Raising a lower bound with T1 and T2 operators, a few at a time: 6 electrons in 5 orbitals of propiolactone with its C3–H7 bond stretched to 1.50 Å

Propiolactone (C₃H₄O₂, SMILES O=C1CCO1, with its heavy atoms numbered from the left), with its C3–H7 bond stretched from 1.09 to 1.50 Å. Bond lengths in Å: C2–C3 1.52. We keep 6 electrons in 5 localized RHF/6-31G* orbitals, and freeze the other 32. Filled in the mean field: 1 = σ(C2–C3), 2 = p(O1), 3 = σ(C3–H7). Empty: 4 = σ*(C3–H7), 5 = σ*(C2–C3).

Let a_p and b_p remove an up and a down electron from orbital p, and E_pq = a_p†a_q + b_p†b_q. Then H = Σ h_pq E_pq + ½ Σ (pq|rs) (E_pq E_rs − δ_qr E_ps) is defined by these rounded integrals, with h_pq = h_qp and (pq|rs) = (qp|rs) = (rs|pq). Any others are set to zero. That can drop small repulsion integrals. With that and the rounding, this H is only a model of the active space. Energies are in millihartree.
h11 = −2859, h22 = −2228, h33 = −2212, h44 = −1767, h55 = −1886, h12 = −55, h13 = −93, h14 = −30, h15 = −7, h23 = 13, h24 = 5, h25 = −44, h34 = −245, h35 = 74, h45 = 56
(11|11) = 720, (11|22) = 307, (11|33) = 368, (11|44) = 384, (11|55) = 637, (22|22) = 728, (22|33) = 189, (22|44) = 188, (22|55) = 327, (33|33) = 556, (33|44) = 546, (33|55) = 370, (44|44) = 578, (44|55) = 389, (55|55) = 617
(12|12) = 6, (13|13) = 17, (14|14) = 17, (15|15) = 151, (25|25) = 22, (34|34) = 160, (35|35) = 17, (45|45) = 20
(11|12) = −11, (11|13) = 6, (11|14) = −4, (11|15) = 21, (11|23) = −3, (11|25) = 43, (11|34) = 107, (11|35) = −29, (11|45) = −10, (22|12) = 21, (22|13) = 2, (22|14) = −2, (22|15) = 57, (22|23) = −4, (22|24) = 3, (22|25) = −70, (22|34) = 22, (22|35) = −12, (22|45) = −7, (33|12) = −13, (33|13) = 21, (33|14) = 23, (33|15) = −70, (33|23) = −2, (33|24) = −4, (33|25) = 25, (33|34) = 2, (33|35) = −4, (33|45) = −6, (44|12) = −16, (44|13) = 16, (44|14) = 18, (44|15) = −84, (44|24) = −4, (44|25) = 27, (44|34) = −3, (44|35) = −2, (55|12) = −8, (55|13) = 3, (55|14) = −4, (55|15) = 15, (55|23) = −3, (55|25) = 38, (55|34) = 111, (55|35) = −21, (55|45) = −3
(12|15) = 19, (12|25) = −2, (12|34) = −8, (13|14) = 15, (13|15) = −12, (13|23) = −2, (13|24) = −2, (13|34) = 8, (13|35) = −11, (13|45) = −13, (14|15) = −8, (14|23) = −2, (14|24) = −3, (14|35) = −11, (14|45) = −16, (15|25) = −6, (15|34) = −40, (15|35) = −6, (15|45) = −6, (23|34) = −2, (23|35) = 2, (23|45) = 2, (24|35) = 2, (24|45) = 3, (25|34) = 12, (34|35) = −4, (34|45) = 4, (35|45) = 16

E₀ is the lowest energy of this finite-basis H for 6 electrons with total spin 0. ⟨H⟩ is linear in the moments γ_pq = ⟨E_pq⟩ and Γ(pq|rs) = ⟨E_pq E_rs⟩ − δ_qr γ_ps, the spin-free one- and two-electron reduced density matrices (RDMs). As H is real, we can take the state to be real, with γ_pq = γ_qp and Γ(pq|rs) = Γ(rs|pq) = Γ(qp|sr). Minimizing ⟨H⟩ over all values of the moments that meet a chosen set of necessary conditions is a semidefinite program, and gives a lower bound (the variational 2-RDM method, or bootstrap).

Our operators are the excitations E_pq, the triplet excitations M_pq = √6 b_p†a_q, the singlet pairs S_pq = b_q a_p + b_p a_q, the triplet pairs T_pq = √6 a_q a_p, the hole pairs S† and T†, and c_p = √2 a_p and c†. The square roots only clear fractions. Averaging a state over all directions of its spin leaves γ and Γ unchanged, so we always do so, for trial states too. Then γ and Γ determine the averages of our operators' products, through ⟨a_p†a_q⟩ = γ_pq/2, ⟨a_p†b_r†b_s a_q⟩ = [2Γ(pq|rs) + Γ(ps|rq)]/6 and ⟨a_p†a_r†a_s a_q⟩ = [Γ(pq|rs) − Γ(ps|rq)]/6, and the same with a and b exchanged.

The N-representability conditions that we impose are:
- Sum rules, two for the number of electrons and one for the total spin: Σ γ_pp = 6, Σ_r Γ(pq|rr) = 5γ_pq and Σ_r Γ(pr|rq) = −γ_pq.
- The square O†O has ⟨O†O⟩ ≥ 0 for every real combination O of the operators in a chosen basis, so that their moment matrix ⟨A†B⟩ is positive semidefinite. It has a block for each type of operator, and the constant 1 counts as type E. Complete blocks give the P (S, T), Q (S†, T†) and G (E, M) conditions.

For a cubic operator O, the three-body terms cancel in the anticommutator {O†, O} = O†O + OO†, which we take as its square. So ⟨{O†, O}⟩ ≥ 0 is one more condition on the same moments (Erdahl). Cubic operators in the basis get blocks of their own, with entries ⟨{A†, B}⟩. The blocks Ec and Ma hold the products E_pq c_r (spin 1/2) and M_pq a_r (spin 3/2), and if complete they give the T2 condition. Sc and Ta hold S_pq c_r (spin 1/2) and T_pq a_r (spin 3/2), and give T1. Not all are independent, as S_pq c_r + S_qr c_p + S_rp c_q = 0.

This H is small enough to diagonalize, so we do that first. To make a trial state, we take the main kets of the exact lowest state, and optimize and round their amplitudes. This trial state, which we don't normalize, gives an upper bound. In its kets, pq creates the singlet pair a_p†b_q† + a_q†b_p†, and pp creates a_p†b_p†.
ψ = 1000|11 22 33⟩ − 159|11 22 44⟩ − 79|22 33 55⟩ + 14|22 44 55⟩ − 11|13 22 45⟩ − 10|11 33 55⟩ + 10|15 22 34⟩ − 7|11 22 55⟩ − 7|12 33 55⟩ − 7|22 33 44⟩ − 6|13 22 44⟩ − 6|13 22 55⟩ + 5|11 22 45⟩ − 5|11 25 34⟩ + 5|22 33 45⟩ + 3|11 23 45⟩ − 2|11 24 33⟩ + 2|11 44 55⟩ − 2|12 33 44⟩ + 2|12 44 55⟩ − 2|22 35 44⟩ + |14 22 55⟩ − |15 22 44⟩
Its energy is U ≈ −9224.925, and its correlation energy, counted from its first ket, is 41. The orbitals hold 1.99, 2.00, 1.95, 0.05 and 0.01 electrons. By the gap we mean U minus the lower bound, and by a gain or loss a rise or fall of the lower bound. We also use E₀ to judge our progress and decide when to stop.

We start with every linear and quadratic operator in the basis. The bound is then −9225.993.

At each step we look for single operators or small groups that would rule out the current minimizer, and shortlist them, mainly by cheap estimates that use ψ. We try each candidate by solving again, and keep the one that raises the bound most per operator. Those that we show or work through are picked afterwards: the winner, and a sample that favours large gains and violations. Choices are made before rounding, and ties or very near ties are broken arbitrarily. Gains, losses and computed bounds follow from the rounded gaps, so a very small gain or loss shows as zero. Moments, matrix entries, weights and other diagnostics are each rounded from unrounded values, so they can disagree in the last digits, or show as zero when small. Numbers are computed in floating point unless they are called proved. Proved bounds are rounded outwards, and the windows between them come from the printed numbers, as do percentages. By the minimizer we mean the optimal moments, taken near their analytic centre if they aren't unique.

The dual solution is a certificate: it writes ⟨H⟩ as the bound plus nonnegative terms, such as weighted squares. A term's slack is its value in ψ, so the slacks add up to the gap and show where the bound, or ψ, falls short. In a tight certificate, an operator's square can therefore have a large weight only if the operator nearly annihilates ψ. A certificate's split into squares isn't unique, so squares that we quote in different places can come from different splits. If a square averages to −v at the minimizer, forcing it up to zero should raise the bound by about kv²/2, where k is its stiffness. A new operator often gains more than that, since it allows other squares too. One extra solve gives the stiffness of every square: 1/k = gᵀ(∇²Φ)⁻¹g, where g is the gradient of that average with respect to the independent moments, and Φ = −μ Σ log det is the interior-point solver's barrier, summed over the blocks and scalar inequalities, at the central path's point with μ = gap/200.

Step 1. The gap is 1.068. We try 22 candidates, and show 10.
Slack in each block or other part of the certificate, leaving out any that rounds to zero: E 0.62, M 0.19, S 0.04, S† 0.08, T† 0.14.
Terms with most slack, taking at most one from each block: the square of E33 + 0.99 E44 − 0.6 E55 − 0.8 + … with weight 87 has 0.41; the square of M15 − 0.52 M55 − 0.36 M11 + 0.29 M21 + … with weight 76 has 0.14.
(a) The minimizer has Γ(11|55) = 0.0018 (0.0027 in ψ) and Γ(11|44) = 0.0980 (0.0998 in ψ). For A = S11c5, B = S14c3 and C = S33c5,
⟨{A†, A}⟩ = 8 − 8γ11 − 4γ55 + 4Γ(11|11) + 4Γ(11|55) = 0.0014
⟨{A†, B}⟩ = 2Γ(14|53) = 0.0016, ⟨{B†, B}⟩ = 4 − 2γ11 − 2γ33 − 2γ44 + Γ(11|33) + 2Γ(11|44) + 2Γ(14|41) + Γ(33|44) = −0.001
⟨{A†, C}⟩ = 4Γ(13|13) = 0.027, ⟨{B†, C}⟩ = −2Γ(13|45) − 2Γ(15|43) = −0.007, ⟨{C†, C}⟩ = 8 − 8γ33 − 4γ55 + 4Γ(33|33) + 4Γ(33|55) = 0.24
So O = A − 0.9B − 0.1C has ⟨{O†, O}⟩ = −0.0066, against 0.0024 in ψ.
Adding S11c5, S14c3 and S33c5 would give the enlarged matrix the lowest eigenvalue −0.0038, whose eigenvector's square has stiffness 38000, which suggests a gain of 0.27. They gain 0.165, and separately they gain 0.000, 0.012 and 0.000.
(b) The minimizer has Γ(13|13) = 0.0067 (0.0033 in ψ; coefficient 17 in ⟨H⟩) and Γ(13|45) = 0.019 (0.015 in ψ; coefficient −26 in ⟨H⟩). For A = M11a5, B = M13a4 and C = M31a4,
⟨{A†, A}⟩ = 3γ11 − 3Γ(11|11) − Γ(11|55) − 2Γ(15|51) = 0.001
⟨{A†, B}⟩ = Γ(13|54) − Γ(14|53) = 0, ⟨{B†, B}⟩ = 3γ11 − 2Γ(11|33) − 2Γ(11|44) − Γ(13|31) − Γ(14|41) + Γ(33|44) − Γ(34|43) = 0.000
⟨{A†, C}⟩ = −2Γ(13|45) − Γ(15|43) = −0.023, ⟨{B†, C}⟩ = −3Γ(13|13) = −0.020, ⟨{C†, C}⟩ = 3γ33 − 2Γ(11|33) + Γ(11|44) − Γ(13|31) − Γ(14|41) − 2Γ(33|44) − Γ(34|43) = 0.18
So O = A + B + 0.2C has ⟨{O†, O}⟩ = −0.0090, against 0.0017 in ψ.
Adding M11a5, M13a4 and M31a4 would give eigenvalue −0.0046 and stiffness 58000, so we expect 0.61. They gain 0.450, though none of them helps alone.
(c) The minimizer has Γ(33|55) = 0.0241 (0.0266 in ψ) and γ44 = 0.0521 (0.0512 in ψ). For A = S35c4,
⟨{A†, A}⟩ = 4 − 2γ33 − 2γ44 − 2γ55 + Γ(33|44) + 2Γ(33|55) + 2Γ(35|53) + Γ(44|55) = −0.0015
So O = A has ⟨{O†, O}⟩ = −0.0015, against 0.00015 in ψ.
Adding S35c4 would give eigenvalue −0.0015 and stiffness 54000, so we expect 0.061. It gains 0.026.
Gains from other candidates: E14c3 → 0.014; E35c1 → 0.025; E41c5 → 0.006; E53c4 → 0.027; M13a5 and M33a4 → 0.149; M43a5, M51a5 and M53a4 → 0.421; S35c1 → 0.014.
We keep M11a5, M13a4 and M31a4.

Step 2. The gap is 0.618. We try 47 candidates, and show 7.
Slack by part: E 0.29, M 0.07, S 0.04, S† 0.07, T† 0.04, Ma 0.11.
Terms with most slack: the square of E34 − 0.46 E44 − 0.45 E33 + 0.39 E55 + … with weight 188 has 0.12; the square of M11a5 + 0.79 M13a4 + 0.15 M31a4 with weight 103 has 0.10; the square of S11† + 0.77 S12† + 0.47 S33† + 0.37 S22† + … with weight 66 has 0.040.
The minimizer has Γ(14|14) = 0.006 (−0.014 in ψ; coefficient 17 in ⟨H⟩). For A = M13a4, B = M31a4 and C = M41a3,
⟨{A†, A}⟩ = 3γ11 − 2Γ(11|33) − 2Γ(11|44) − Γ(13|31) − Γ(14|41) + Γ(33|44) − Γ(34|43) = 0.0001
⟨{A†, B}⟩ = −3Γ(13|13) = −0.0052, ⟨{B†, B}⟩ = 3γ33 − 2Γ(11|33) + Γ(11|44) − Γ(13|31) − Γ(14|41) − 2Γ(33|44) − Γ(34|43) = 0.180
⟨{A†, C}⟩ = 3Γ(14|14) = 0.018, ⟨{B†, C}⟩ = −3Γ(34|34) = 0.939, ⟨{C†, C}⟩ = 3γ44 + Γ(11|33) − 2Γ(11|44) − Γ(13|31) − Γ(14|41) − 2Γ(33|44) − Γ(34|43) = 5.81
So O = A + 0.3B − 0.05C has ⟨{O†, O}⟩ = −0.0023, against 0.0023 in ψ.
Adding M41a3 would give eigenvalue −0.0025 and stiffness 17000, so we expect 0.053. It gains 0.133.
Other candidates:
add | lowest eigenvector of the enlarged matrix | eigenvalue −v | eigenvector's square in ψ | k | kv²/2 | gain
E53c4 | E53c4 | −0.00018 | 0.00086 | 32000 | 0.001 | 0.000
M11a3 | 0.9 M13a4 − 0.4 M11a3 − 0.1 M11a5 + … | −0.00061 | 0.00079 | 21000 | 0.004 | 0.006
M14a5 | 0.7 M13a4 + 0.7 M11a5 + 0.1 M31a4 − 0.006 M14a5 | −0.00019 | 0.00068 | 260000 | 0.005 | 0.012
M33a5 | 0.7 M33a5 + 0.5 M13a4 − 0.4 M11a5 − 0.2 M31a4 | −0.0031 | 0.0024 | 7400 | 0.036 | 0.021
S35c4 | S35c4 | −0.0014 | 0.00015 | 36000 | 0.035 | 0.025
S35c4, S44c1, S45c3 | 0.7 S45c3 − 0.7 S35c4 − 0.1 S44c1 | −0.0035 | 0.0015 | 14000 | 0.086 | 0.074
We keep M41a3, which takes two electrons from σ(C2–C3) and σ(C3–H7) and puts one into σ*(C3–H7).

Step 3. The gap is 0.485. We try 40 candidates, and show 9.
(a) The minimizer has Γ(13|45) = 0.019 (0.015 in ψ; coefficient −26 in ⟨H⟩). For A = M11a5, B = M31a4, C = M12a5 and D = M41a3,
⟨{A†, A}⟩ = 3γ11 − 3Γ(11|11) − Γ(11|55) − 2Γ(15|51) = 0.00327
⟨{A†, B}⟩ = −2Γ(13|45) − Γ(15|43) = −0.02289, ⟨{B†, B}⟩ = 3γ33 − 2Γ(11|33) + Γ(11|44) − Γ(13|31) − Γ(14|41) − 2Γ(33|44) − Γ(34|43) = 0.1829
⟨{A†, C}⟩ = −3Γ(11|12) + Γ(12|55) − Γ(15|52) = 0.0041, ⟨{B†, C}⟩ = 0, ⟨{C†, C}⟩ = 3γ11 − 2Γ(11|22) − 2Γ(11|55) − Γ(12|21) − Γ(15|51) + Γ(22|55) − Γ(25|52) = 0.040
⟨{A†, D}⟩ = −2Γ(14|35) − Γ(15|34) = −0.0974, ⟨{B†, D}⟩ = −3Γ(34|34) = 0.934, ⟨{C†, D}⟩ = 0, ⟨{D†, D}⟩ = 3γ44 + Γ(11|33) − 2Γ(11|44) − Γ(13|31) − Γ(14|41) − 2Γ(33|44) − Γ(34|43) = 5.81
So O = A + 0.22B − 0.1C − 0.02D has ⟨{O†, O}⟩ = −0.00037, against 0.00094 in ψ.
Adding M12a5 would give eigenvalue −0.00038 and stiffness 230000, so we expect 0.017. It gains 0.035.
(b) The minimizer has Γ(11|44) = 0.1003 (0.0998 in ψ). For A = M13a4, B = M31a4 and C = M14a5,
⟨{A†, A}⟩ = 3γ11 − 2Γ(11|33) − 2Γ(11|44) − Γ(13|31) − Γ(14|41) + Γ(33|44) − Γ(34|43) = 0.000231
⟨{A†, B}⟩ = −3Γ(13|13) = −0.00568, ⟨{B†, B}⟩ = 3γ33 − 2Γ(11|33) + Γ(11|44) − Γ(13|31) − Γ(14|41) − 2Γ(33|44) − Γ(34|43) = 0.183
⟨{A†, C}⟩ = 2Γ(11|35) + Γ(13|51) + Γ(34|45) − Γ(35|44) = 0.0236, ⟨{B†, C}⟩ = 3Γ(13|15) = 0.00, ⟨{C†, C}⟩ = 3γ11 − 2Γ(11|44) − 2Γ(11|55) − Γ(14|41) − Γ(15|51) + Γ(44|55) − Γ(45|54) = 5.81
So O = A + 0.03B − 0.004C has ⟨{O†, O}⟩ = −0.000041, against 0.00062 in ψ.
Adding M14a5 would give eigenvalue −0.00019 and stiffness 240000, so we expect 0.004. It gains 0.011.
Gains from other candidates: E35c1 → 0.002; M13a5 → 0.003; M13a5, M33a4 and M33a5 → 0.042; M33a5 → 0.005; M43a4 → 0.027; M53a5 → 0.008; S35c4 → 0.009.
We keep M12a5, which takes two electrons from p(O1) and σ*(C2–C3) and puts one into σ(C2–C3). Since M12a5 puts an electron into the nearly full σ(C2–C3), and its adjoint puts an electron into the nearly full p(O1), both nearly annihilate ψ, and its square averages to only 0.039 there. The new certificate has M12a5 in the square of M11a5 + 0.8 M13a4 + 0.26 M31a4 − 0.08 M12a5 + …, with weight 110.

Step 4. The gap is 0.450. We try 43 candidates, and show 13.
(a) The minimizer has γ44 = 0.0523 (0.0512 in ψ) and Γ(33|55) = 0.0260 (0.0266 in ψ). For A = S35c4,
⟨{A†, A}⟩ = 4 − 2γ33 − 2γ44 − 2γ55 + Γ(33|44) + 2Γ(33|55) + 2Γ(35|53) + Γ(44|55) = −0.0010
So O = A has ⟨{O†, O}⟩ = −0.0010, against 0.00015 in ψ.
Adding S35c4 would give eigenvalue −0.0010 and stiffness 17000, so we expect 0.009. It gains 0.007.
(b) The minimizer has Γ(11|44) = 0.1006 (0.0998 in ψ). For A = M13a4, B = M23a4 and C = M31a4,
⟨{A†, A}⟩ = 3γ11 − 2Γ(11|33) − 2Γ(11|44) − Γ(13|31) − Γ(14|41) + Γ(33|44) − Γ(34|43) = 0.00022
⟨{A†, B}⟩ = 3γ12 − 2Γ(12|33) − 2Γ(12|44) − Γ(13|32) − Γ(14|42) = 0.00032, ⟨{B†, B}⟩ = 3γ22 − 2Γ(22|33) − 2Γ(22|44) − Γ(23|32) − Γ(24|42) + Γ(33|44) − Γ(34|43) = 0.0013
⟨{A†, C}⟩ = −3Γ(13|13) = −0.0061, ⟨{B†, C}⟩ = −3Γ(13|23) = 0.0054, ⟨{C†, C}⟩ = 3γ33 − 2Γ(11|33) + Γ(11|44) − Γ(13|31) − Γ(14|41) − 2Γ(33|44) − Γ(34|43) = 0.18
So O = A − 0.4B + 0.04C has ⟨{O†, O}⟩ = −0.00020, against 0.00052 in ψ.
Adding M23a4 would give eigenvalue −0.00036 and stiffness 200000, so we expect 0.013. It gains 0.032.
(c) The minimizer has Γ(11|44) = 0.1006 (0.0998 in ψ) and Γ(13|54) = 0.0011 (0.0007 in ψ; coefficient −26 in ⟨H⟩). For A = M13a4, B = M33a5 and C = M31a4,
⟨{A†, A}⟩ = 3γ11 − 2Γ(11|33) − 2Γ(11|44) − Γ(13|31) − Γ(14|41) + Γ(33|44) − Γ(34|43) = 0.0002
⟨{A†, B}⟩ = −2Γ(13|54) − Γ(14|53) = −0.0026, ⟨{B†, B}⟩ = 3γ33 − 3Γ(33|33) − Γ(33|55) − 2Γ(35|53) = 0.0077
⟨{A†, C}⟩ = −3Γ(13|13) = −0.0061, ⟨{B†, C}⟩ = Γ(13|45) − Γ(15|43) = 0.035, ⟨{C†, C}⟩ = 3γ33 − 2Γ(11|33) + Γ(11|44) − Γ(13|31) − Γ(14|41) − 2Γ(33|44) − Γ(34|43) = 0.18
So O = A + 0.7B − 0.1C has ⟨{O†, O}⟩ = −0.0015, against 0.0018 in ψ.
Adding M33a5 would give eigenvalue −0.0013 and stiffness 7100, so we expect 0.006. It gains 0.005.
Gains from other candidates: E35c1 → 0.000; M11a3 → 0.003; M12a4 → 0.000; M13a5 and M33a4 → 0.034; M14a5 → 0.009; M42a3 → 0.018; M44a5 → 0.007; M51a2 → 0.002; M51a3 → 0.009; S35c1 → 0.004.
We keep M23a4, which takes two electrons from σ(C3–H7) and σ*(C3–H7) and puts one into p(O1). Since M23a4 puts an electron into the nearly full p(O1), and its adjoint puts an electron into the nearly full σ(C3–H7), both nearly annihilate ψ, and its square averages to only 0.0014 there. The new certificate has M23a4 in the square of M11a5 + 0.78 M13a4 − 0.28 M23a4 + 0.26 M31a4 + …, with weight 115.

Step 5. The gap is 0.418. We try 44 candidates, and show 8.
Terms with most slack: the square of E34 + 0.46 E15 − 0.41 E44 − 0.4 E33 + … with weight 230 has 0.13; the square of M11a5 + 0.7 M13a4 − 0.27 M23a4 + 0.25 M31a4 + … with weight 114 has 0.05; the square of T34† − 0.73 T15† + 0.15 T14† + 0.11 T25† + … with weight 125 has 0.042.
(a) The minimizer has Γ(14|33) = −0.015 (0.000 in ψ; coefficient 46 in ⟨H⟩). For A = M13a4, B = M43a4 and C = M31a4,
⟨{A†, A}⟩ = 3γ11 − 2Γ(11|33) − 2Γ(11|44) − Γ(13|31) − Γ(14|41) + Γ(33|44) − Γ(34|43) = 0.00023
⟨{A†, B}⟩ = 3γ14 − Γ(13|34) − 2Γ(14|33) − 3Γ(14|44) = 0.0014, ⟨{B†, B}⟩ = 3γ44 − Γ(33|44) − 2Γ(34|43) − 3Γ(44|44) = 0.0031
⟨{A†, C}⟩ = −3Γ(13|13) = −0.006, ⟨{B†, C}⟩ = −3Γ(13|43) = 0.005, ⟨{C†, C}⟩ = 3γ33 − 2Γ(11|33) + Γ(11|44) − Γ(13|31) − Γ(14|41) − 2Γ(33|44) − Γ(34|43) = 0.18
So O = A − 0.4B + 0.04C has ⟨{O†, O}⟩ = −0.00075, against 0.00065 in ψ.
Adding M43a4 would give eigenvalue −0.00080 and stiffness 27000, so we expect 0.009. It gains 0.026.
(b) The minimizer has Γ(44|55) = 0.0040 (0.0024 in ψ) and Γ(35|53) = −0.01436 (−0.01403 in ψ; coefficient 17 in ⟨H⟩). For A = E53c4,
⟨{A†, A}⟩ = 2γ55 + Γ(33|44) + 2Γ(35|53) − Γ(44|55) = −0.00019
So O = A has ⟨{O†, O}⟩ = −0.00019, against 0.00086 in ψ.
Adding E53c4 would give eigenvalue −0.00019 and stiffness 24000, so we expect less than 0.001. It gains 0.001.
Gains from other candidates: M13a5, M33a4 and M33a5 → 0.052; M14a5 → 0.009; M44a5 → 0.009; M51a2 → 0.003; S35c1 → 0.004; S35c4 → 0.009.
We keep M43a4, which takes two electrons from σ(C3–H7) and σ*(C3–H7) and puts one into σ*(C3–H7).

Step 6. The gap is 0.392. We try 40 candidates, and show 10.
Slack by part: E 0.210, M 0.038, S 0.017, S† 0.030, T† 0.050, Ma 0.047.
add | eigenvector | −v | in ψ | k | kv²/2 | gain
E53c4 | E53c4 | −0.00032 | 0.00086 | 24000 | 0.001 | 0.002
M13a5, M33a4 | 0.9 M33a4 + 0.3 M11a5 − 0.2 M13a4 + 0.1 M31a4 + … | −0.0016 | 0.00043 | 18000 | 0.023 | 0.040
M33a5 | 0.7 M13a4 + 0.7 M33a5 − 0.2 M31a4 − 0.2 M23a4 + … | −0.0014 | 0.0014 | 6100 | 0.006 | 0.008
M41a5 | 0.8 M11a5 − 0.5 M41a5 + 0.2 M31a4 + 0.2 M13a4 + … | −0.00021 | 0.0010 | 30000 | 0.001 | 0.001
M44a5 | 0.7 M13a4 − 0.7 M44a5 − 0.2 M23a4 − 0.1 M11a5 + … | −0.0014 | 0.00041 | 11000 | 0.011 | 0.009
M51a3 | 0.8 M11a5 − 0.6 M13a4 + 0.1 M31a4 + 0.009 M51a3 + … | −0.00050 | 0.00087 | 94000 | 0.012 | 0.015
S34c5, S35c4, S55c1 | 0.8 S35c4 − 0.4 S55c1 − 0.4 S34c5 | −0.0018 | 0.00049 | 9900 | 0.016 | 0.019
S34c5, S45c3 | 0.8 S34c5 + 0.6 S45c3 | −0.00049 | 0.00010 | 69000 | 0.008 | 0.010
S35c1 | S35c1 | −0.00062 | 0.00077 | 15000 | 0.003 | 0.004
S35c4 | S35c4 | −0.00083 | 0.00015 | 20000 | 0.007 | 0.009
We keep M13a5 and M33a4. The new certificate has M13a5 in the square of M11a5 + 0.78 M33a4 + 0.25 M31a4 + 0.1 M13a5 + …, with weight 45, and its cross terms with M13a5 supply −15 of the coefficient −26 of Γ(13|45) in ⟨H⟩.

Step 7. The gap is 0.352. We try 42 candidates, and show 11.
(a) The minimizer has Γ(11|44) = 0.1008 (0.0998 in ψ). For A = M13a4, B = M11a5, C = M13a5 and D = M51a3,
⟨{A†, A}⟩ = 3γ11 − 2Γ(11|33) − 2Γ(11|44) − Γ(13|31) − Γ(14|41) + Γ(33|44) − Γ(34|43) = 0.00067
⟨{A†, B}⟩ = Γ(13|54) − Γ(14|53) = 0.00080, ⟨{B†, B}⟩ = 3γ11 − 3Γ(11|11) − Γ(11|55) − 2Γ(15|51) = 0.00289
⟨{A†, C}⟩ = −2Γ(11|45) − Γ(14|51) + Γ(33|45) − Γ(34|53) = 0.0023, ⟨{B†, C}⟩ = −3Γ(11|13) + Γ(13|55) − Γ(15|53) = −0.0030, ⟨{C†, C}⟩ = 3γ11 − 2Γ(11|33) − 2Γ(11|55) − Γ(13|31) − Γ(15|51) + Γ(33|55) − Γ(35|53) = 0.185
⟨{A†, D}⟩ = 3Γ(14|15) = 0.0302, ⟨{B†, D}⟩ = −3Γ(15|35) = −0.039, ⟨{C†, D}⟩ = 3Γ(15|15) = −0.47, ⟨{D†, D}⟩ = 3γ55 + Γ(11|33) − 2Γ(11|55) − Γ(13|31) − Γ(15|51) − 2Γ(33|55) − Γ(35|53) = 5.80
So O = A − 0.5B − 0.05C − 0.01D has ⟨{O†, O}⟩ = −0.00021, against 0.00019 in ψ.
Adding M51a3 would give eigenvalue −0.00046 and stiffness 200000, so we expect 0.021. It gains 0.027.
(b) The minimizer has Γ(44|44) = 0.0503 (0.0496 in ψ) and Γ(11|44) = 0.1008 (0.0998 in ψ). For A = M13a4 and B = M44a5,
⟨{A†, A}⟩ = 3γ11 − 2Γ(11|33) − 2Γ(11|44) − Γ(13|31) − Γ(14|41) + Γ(33|44) − Γ(34|43) = 0.0007
⟨{A†, B}⟩ = Γ(13|54) + 2Γ(14|53) = 0.00139, ⟨{B†, B}⟩ = 3γ44 − 3Γ(44|44) − Γ(44|55) − 2Γ(45|54) = 0.0007
So O = A − B has ⟨{O†, O}⟩ = −0.0014, against 0.00072 in ψ.
Adding M44a5 would give eigenvalue −0.0011 and stiffness 14000, so we expect 0.008. It gains 0.013.
(c) The minimizer has γ44 = 0.0519 (0.0512 in ψ) and Γ(14|41) = −0.0513 (−0.0505 in ψ; coefficient 17 in ⟨H⟩). For A = S14c5 and B = S24c5,
⟨{A†, A}⟩ = 4 − 2γ11 − 2γ44 − 2γ55 + 2Γ(11|44) + Γ(11|55) + 2Γ(14|41) + Γ(44|55) = 0.00016
⟨{A†, B}⟩ = −2γ12 + 2Γ(12|44) + Γ(12|55) + 2Γ(14|42) = 0.00132, ⟨{B†, B}⟩ = 4 − 2γ22 − 2γ44 − 2γ55 + 2Γ(22|44) + Γ(22|55) + 2Γ(24|42) + Γ(44|55) = 0.0025
So O = A − 0.4B has ⟨{O†, O}⟩ = −0.00050, against 0.00019 in ψ.
Adding S14c5 and S24c5 would give eigenvalue −0.00042 and stiffness 18000, so we expect 0.002. They gain 0.003, though neither helps alone.
Gains from other candidates: M11a4 and M41a5 → 0.024; M11a4, M41a5 and M54a5 → 0.028; M21a3 → 0.003; M31a5 → 0.006; M33a5 → 0.008; M42a3 → 0.007; M43a5 → 0.004; M51a4 → 0.006.
We keep M51a3, which takes two electrons from σ(C2–C3) and σ(C3–H7) and puts one into σ*(C2–C3). The new certificate has M51a3 in the square of M11a5 − 0.42 M13a4 − 0.15 M23a4 + 0.013 M51a3 + …, with weight 83, and its cross terms with M51a3 supply −6.7 of the coefficient −12 of Γ(15|35) in ⟨H⟩.

Step 8. The gap is 0.325. We try 45 candidates, and show 7.
Gains from some candidates: M11a4 and M41a5 → 0.018; M21a5 → 0.013; M33a5 → 0.005; M34a5 → 0.002; M41a5 → 0.004; M44a5 → 0.008; S15c3 and S33c4 → 0.001.
A larger group can help where its members can't. So when progress is slow, we may also add many of a block's operators at once, and repeatedly drop those that the certificate needs least. Of the groups along the way that are small enough for one step (never over 14) and keep over 15% of the gain that the pruning starts with, we take the one that gains most per operator. Blocks that are hardly violated or lack fewer than four operators are left out. A dash means that the operators added gain too little to be worth pruning, or that pruning left no such group. In block Ec the pruning starts from only 64 of the missing operators.
block | lowest eigenvalue if complete | missing operators | gain from all | group left by pruning | its gain | per operator
Ec | −0.0035 | 125 | 0.299 | – | – | –
Ma | −0.0040 | 40 | 0.244 | M31a5, M32a4, M33a5, M41a2, M41a5, M42a3, M44a5, M51a2 | 0.106 | 0.013
Sc | −0.0043 | 50 | 0.225 | S11c5, S22c1, S22c5, S25c1, S33c1, S33c4, S33c5, S35c4, S44c1, S44c3, S55c1, S55c3, S55c4 | 0.047 | 0.0036
We keep M31a5, M32a4, M33a5, M41a2, M41a5, M42a3, M44a5 and M51a2.

Step 9. The gap is 0.219. We try 39 candidates, and show 13.
Slack by part: E 0.119, M 0.011, S 0.013, S† 0.018, T† 0.007, Ma 0.051.
(a) The minimizer has Γ(13|34) = 0.004 (0.000 in ψ; coefficient 16 in ⟨H⟩) and γ44 = 0.0517 (0.0512 in ψ). For A = S35c4, B = S15c3 and C = S11c4,
⟨{A†, A}⟩ = 4 − 2γ33 − 2γ44 − 2γ55 + Γ(33|44) + 2Γ(33|55) + 2Γ(35|53) + Γ(44|55) = −0.00013
⟨{A†, B}⟩ = γ14 + Γ(13|34) − Γ(14|55) − Γ(15|54) = 0.00005, ⟨{B†, B}⟩ = 4 − 2γ11 − 2γ33 − 2γ55 + Γ(11|33) + 2Γ(11|55) + 2Γ(15|51) + Γ(33|55) = 0.0048
⟨{A†, C}⟩ = 4Γ(13|15) = 0.0044, ⟨{B†, C}⟩ = 2Γ(15|43) = −0.030, ⟨{C†, C}⟩ = 8 − 8γ11 − 4γ44 + 4Γ(11|11) + 4Γ(11|44) = 0.25
So O = A − 0.4B − 0.06C has ⟨{O†, O}⟩ = −0.00047, against 0.00028 in ψ.
Adding S11c4, S15c3 and S35c4 would give eigenvalue −0.00043 and stiffness 61000, so we expect 0.006. They gain 0.007, and separately they gain 0.000, 0.000 and 0.002.
(b) The minimizer has Γ(13|35) = 0.0029 (0.0000 in ψ; coefficient −22 in ⟨H⟩) and γ15 = −0.0021 (0.0003 in ψ; coefficient −14 in ⟨H⟩). For A = S35c4 and B = S14c3,
⟨{A†, A}⟩ = 4 − 2γ33 − 2γ44 − 2γ55 + Γ(33|44) + 2Γ(33|55) + 2Γ(35|53) + Γ(44|55) = −0.00013
⟨{A†, B}⟩ = γ15 − Γ(13|35) − Γ(14|45) − Γ(15|33) − Γ(15|44) = −0.00026, ⟨{B†, B}⟩ = 4 − 2γ11 − 2γ33 − 2γ44 + Γ(11|33) + 2Γ(11|44) + 2Γ(14|41) + Γ(33|44) = 0.0006
So O = A + 0.3B has ⟨{O†, O}⟩ = −0.00023, against 0.00014 in ψ.
Adding S14c3 and S35c4 would give eigenvalue −0.00021 and stiffness 140000, so we expect 0.003. They gain 0.004, and separately they gain 0.000 and 0.002.
(c) The minimizer has Γ(14|54) = 0.0004 (0.0000 in ψ; coefficient −32 in ⟨H⟩) and Γ(35|53) = −0.0144 (−0.0140 in ψ; coefficient 17 in ⟨H⟩). For A = M54a5, B = M33a4 and C = M41a5,
⟨{A†, A}⟩ = 3γ55 − Γ(44|55) − 2Γ(45|54) − 3Γ(55|55) = 0.0012
⟨{A†, B}⟩ = Γ(33|55) + 2Γ(35|53) = −0.0020, ⟨{B†, B}⟩ = 3γ33 − 3Γ(33|33) − Γ(33|44) − 2Γ(34|43) = 0.0021
⟨{A†, C}⟩ = −3Γ(14|54) = −0.0012, ⟨{B†, C}⟩ = 0, ⟨{C†, C}⟩ = 3γ44 − 2Γ(11|44) + Γ(11|55) − Γ(14|41) − Γ(15|51) − 2Γ(44|55) − Γ(45|54) = 0.0016
So O = A + 0.7B + 0.5C has ⟨{O†, O}⟩ = −0.0014, against 0.0011 in ψ.
Adding M54a5 would give eigenvalue −0.0011 and stiffness 17000, so we expect 0.010. It gains 0.018.
Gains from other candidates: M11a3 → 0.006; M11a4 → 0.008; M11a4, M51a4 and M54a5 → 0.036; M14a5 → 0.002; M22a4 → 0.018; M32a5 → 0.003; M43a5 → 0.010; M51a4 → 0.006; M52a5 → 0.002; M53a5 → 0.005.
We keep M54a5, which takes two electrons from σ*(C3–H7) and σ*(C2–C3) and puts one into σ*(C2–C3). The new certificate has M54a5 in the square of M33a4 + 0.68 M13a4 + 0.68 M54a5 + 0.14 M41a5 + …, with weight 30, and its cross terms with M54a5 supply −17 of the coefficient −32 of Γ(14|54) in ⟨H⟩.

Step 10. The gap is 0.201. We try 37 candidates, and show 7.
(a) The minimizer has γ35 = 0.0017 (0.0000 in ψ; coefficient 148 in ⟨H⟩). For A = S35c4 and B = S33c4,
⟨{A†, A}⟩ = 4 − 2γ33 − 2γ44 − 2γ55 + Γ(33|44) + 2Γ(33|55) + 2Γ(35|53) + Γ(44|55) = 0.00024
⟨{A†, B}⟩ = −4γ35 + 4Γ(33|35) + 2Γ(35|44) = −0.00079, ⟨{B†, B}⟩ = 8 − 8γ33 − 4γ44 + 4Γ(33|33) + 4Γ(33|44) = 0.0017
So O = A + 0.4B has ⟨{O†, O}⟩ = −0.00012, against 0.00042 in ψ.
Adding S33c4 and S35c4 would give eigenvalue −0.00011 and stiffness 22000, so we expect less than 0.001. They gain 0.000.
(b) The minimizer has γ35 = 0.0017 (0.0000 in ψ; coefficient 148 in ⟨H⟩). For A = M33a4, B = M54a5, C = M53a4 and D = M41a3,
⟨{A†, A}⟩ = 3γ33 − 3Γ(33|33) − Γ(33|44) − 2Γ(34|43) = 0.00212
⟨{A†, B}⟩ = Γ(33|55) + 2Γ(35|53) = −0.001568, ⟨{B†, B}⟩ = 3γ55 − Γ(44|55) − 2Γ(45|54) − 3Γ(55|55) = 0.00172
⟨{A†, C}⟩ = 3γ35 − 3Γ(33|35) − Γ(34|45) − 2Γ(35|44) = 0.00065, ⟨{B†, C}⟩ = Γ(34|45) − Γ(35|44) + 3Γ(35|55) = 0.00032, ⟨{C†, C}⟩ = 3γ55 + Γ(33|44) − 2Γ(33|55) − Γ(34|43) − Γ(35|53) − 2Γ(44|55) − Γ(45|54) = 0.00130
⟨{A†, D}⟩ = 3Γ(14|34) = 0.034, ⟨{B†, D}⟩ = 0, ⟨{C†, D}⟩ = 3Γ(14|54) = 0.001, ⟨{D†, D}⟩ = 3γ44 + Γ(11|33) − 2Γ(11|44) − Γ(13|31) − Γ(14|41) − 2Γ(33|44) − Γ(34|43) = 5.80
So O = A + B − 0.7C − 0.006D has ⟨{O†, O}⟩ = −0.00021, against 0.0011 in ψ.
Adding M53a4 would give eigenvalue −0.00040 and stiffness 31000, so we expect 0.002. It gains 0.017.
Gains from other candidates: M11a4, M31a3 and M51a5 → 0.025; M23a5 → 0.008; M51a4 → 0.011; M51a5 → 0.011; M52a3 → 0.004.
We keep M53a4, which takes two electrons from σ(C3–H7) and σ*(C3–H7) and puts one into σ*(C2–C3). The new certificate has M53a4 in the square of M13a4 + 0.8 M31a5 + 0.28 M11a5 + 0.18 M53a4 + …, with weight 128, and its cross terms with M53a4 supply −93 of the coefficient −168 of Γ(15|44) in ⟨H⟩.

In tables, O combines the new operators, and perhaps some already in the basis, so that its square has a negative average at the minimizer.

Steps 11 to 18, showing only what we keep:
step | gap | add | O | ⟨{O†, O}⟩ | in ψ | gain
11 | 0.184 | M43a5 | M53a4 − 0.9 M33a4 + 0.9 M44a5 − 0.9 M54a5 + 0.1 M31a4 + 0.1 M43a5 | −0.00053 | 0.0014 | 0.014
12 | 0.170 | M23a5 | (no short one found with round coefficients and a sizeable violation) | – | – | 0.008
13 | 0.162 | M51a4 | (no short one found with round coefficients and a sizeable violation) | – | – | 0.009
14 | 0.153 | M11a4, M21a5, M41a4 | (no short one found with round coefficients and a sizeable violation) | – | – | 0.018
15 | 0.135 | M21a4 | (no short one found with round coefficients and a sizeable violation) | – | – | 0.017
16 | 0.118 | M14a5 | M53a4 − 0.5 M54a5 + 0.35 M41a4 − 0.06 M51a4 + 0.04 M13a5 − 0.013 M14a5 | −0.000044 | 0.00012 | 0.015
17 | 0.103 | M42a4, M51a5, M52a5 | (no short one found with round coefficients and a sizeable violation) | – | – | 0.006
18 | 0.097 | M12a4, M52a3 | (no short one found with round coefficients and a sizeable violation) | – | – | 0.005

With 33 operators added, the bound is −9225.017 and the gap is 0.092. We stop here, because little is left to gain in this way.

To judge what completing one block would gain, we can add up kv²/2 over the negative eigenvectors that it would have at the last minimizer:
block | lowest eigenvalue | Σ kv²/2 | gain
Ec | −0.00088 | 0.049 | 0.067
Ma | −0.00019 | 0.010 | 0.011
Sc | −0.00020 | 0.008 | 0.011
Ta | 0 | 0 | 0.000
Completing every cubic block would leave a gap of 0.025.

Call an orbital full if it holds over 1.5 electrons in ψ, empty if under 0.5, and otherwise half-full. This is what the bound loses when a whole class of operators is taken out of the basis, leaving aside the constant and any linear operators:
block | takes electrons from | puts them into | operators | loss
Ma | empty, full | full | 15 | 0.259
Ma | empty, empty | full | 1 | 0.011
Ma | full, full | empty | 6 | 0.132
Ma | empty, full | empty | 9 | 0.126
Ma | empty, empty | empty | 2 | 0.008

The sum-of-squares certificate for the conditions that we chose, rounded to rational numbers and verified in exact arithmetic, proves E₀ ≥ −9225.018. These are some of its main squares:
weight | operator | slack
158 | M11a4 − 0.31 M33a5 − 0.26 M31a5 + 0.16 M44a5 + … | 0.011
103 | M13a4 − 0.4 M21a5 − 0.27 M32a4 + 0.24 M33a5 + … | 0.003
95 | M33a4 − 0.39 M31a5 + 0.27 M43a4 + 0.21 M12a5 + … | 0.004
60 | M11a5 + 0.84 M33a5 + 0.53 M32a4 − 0.4 M44a5 + … | 0.007
41 | M51a5 + 0.78 M53a4 + 0.65 M12a5 + 0.63 M41a4 + … | 0.006
25 | M54a5 + 0.65 M12a5 − 0.55 M31a5 − 0.46 M21a5 + … | 0.002

With the trial state, we have proved −9225.018 ≤ E₀ ≤ −9224.925, a window of 0.093, or 0.23% of ψ's correlation energy. Our earlier diagonalization gave E₀ ≈ −9224.949, so the lower bound is off by 0.069 and the upper by 0.024.